Delsarte–Yudin bounds for 37 axes on ℝP³ with the Hertzian repulsion max(0, 1 − r/0.8)^(5/2)

N = 37 undirected axes in ℝ⁴ act as classical particles. Two at an angle θ have the distance r = sin θ. (As unit quaternions they are orientations of a rigid body, and θ is half the rotation angle.) The energy E sums max(0, 1 − r/0.8)^(5/2) over all 666 pairs, and E₀ is its minimum. Particles may coincide.

Bounds are rounded outwards (lower ones down, upper ones up). Gaps and the slack on the trial come from the printed bounds.

Write max(0, 1 − r/0.8)^(5/2) as f(t), with t = cos²θ. The zonal polynomials of ℝP³ are P₁ = (4t − 1)/3, P₂ = (16t² − 12t + 1)/5, P₃ = (64t³ − 80t² + 24t − 1)/7, P₄ = (256t⁴ − 448t³ + 240t² − 40t + 1)/9, P₅ = (1024t⁵ − 2304t⁴ + 1792t³ − 560t² + 60t − 1)/11, … By the addition theorem, each structure factor S_k = 1 + (2/37) Σ_pairs P_k(t) is a sum of squares. For h = Σ c_k P_k,
E = 684.5 c₀ − 18.5 h(1) + Σ_pairs (f − h) + 18.5 Σ_(k≥1) c_k S_k,
so E₀ ≥ 684.5 c₀ − 18.5 h(1) if h ≤ f and c₁, c₂, … ≥ 0. Numerically f = 0.0165 + 0.116 P₁ + 0.193 P₂ + 0.174 P₃ + 0.106 P₄ + 0.0617 P₅ + 0.0475 P₆ + 0.0376 P₇ + 0.0268 P₈ + … No coefficient with 1 ≤ k ≤ 20 is below −10⁻⁵.

Linear programs find h, and interval arithmetic proves h ≤ f. The dual optimum (uncertified) gives a particle w partners at each contact point t, and its first negative S_k shows the least degree worth trying next. Up to degree 1 nothing beats h = 0 noticeably.
degree | t (w) with w ≥ 0.01 | f(t) | lower bound | next S_k ≤ −0.002 (k ≤ 20) | seconds
2 | 0 (17.2), 0.439 (18.8) | 0, 0.001 | 0.36 | S₃ = −2.7 | 0.1
3 | 0.073 (23.9), 0.538 (12.1) | 0, 0.009 | 1.958 | S₄ = −0.30 | 0.04
4 | 0 (4.9), 0.101 (19.6), 0.546 (11.5) | 0, 0, 0.01 | 2.102 | S₇ = −0.65 | 0.08
7 | 0.034 (11.5), 0.125 (13.1), 0.547 (11.4) | 0, 0, 0.01 | 2.116 | – | 0.05

The best of 300 descents has, numerically, 24 kinds of site, with t from 8×10⁻⁶ to 0.630. Its S_k start 0.00083, 0.0065, 0.025, 0.24, 3.2, 0.43, 0.17, 1.2. Its verified energy gives 2.116 ≤ E₀ ≤ 2.352. Relative to the upper bound, the gap is 85% at degree 2, 17% at 3, 11% at 4 and 10% at 7.

A short certificate is exactly
h = 0.01265 + 0.0872 P₁ + 0.1341 P₂ + 0.0939 P₃ + 0.0269 P₄,
with h ≤ f proved on 21 subintervals. It has h(1) = 0.35475 against f(1) = 1, so E₀ ≥ 2.096. Its slack on the trial is 0.256. From unrounded values, the S_k supply 71.0% of that, including S₂ (6.3%), S₃ (16.9%) and S₄ (47.3%). The table shares out the rest, assigning the trial's pairs to the nearest local minimum of f − h.
t | P₁, P₂, P₃, P₄ | f | h | pairs | share of slack
0 | −0.333, 0.2, −0.143, 0.111 | 0 | −0.00002 | 143 | 2.8%
0.102 | −0.197, −0.012, 0.098, −0.115 | 0 | −0.00001 | 313 | 11.3%
0.546 | 0.395, −0.156, −0.19, 0.06 | 0.00988 | 0.00988 | 210 | 14.9%

The same h gives E₀ ≥ 0.006325N² − 0.177375N for every N.
N | lower | upper
35 | 1.540 | 1.873
36 | 1.811 | 2.118
37 | 2.096 | 2.352
38 | 2.393 | 2.561
39 | 2.702 | 2.809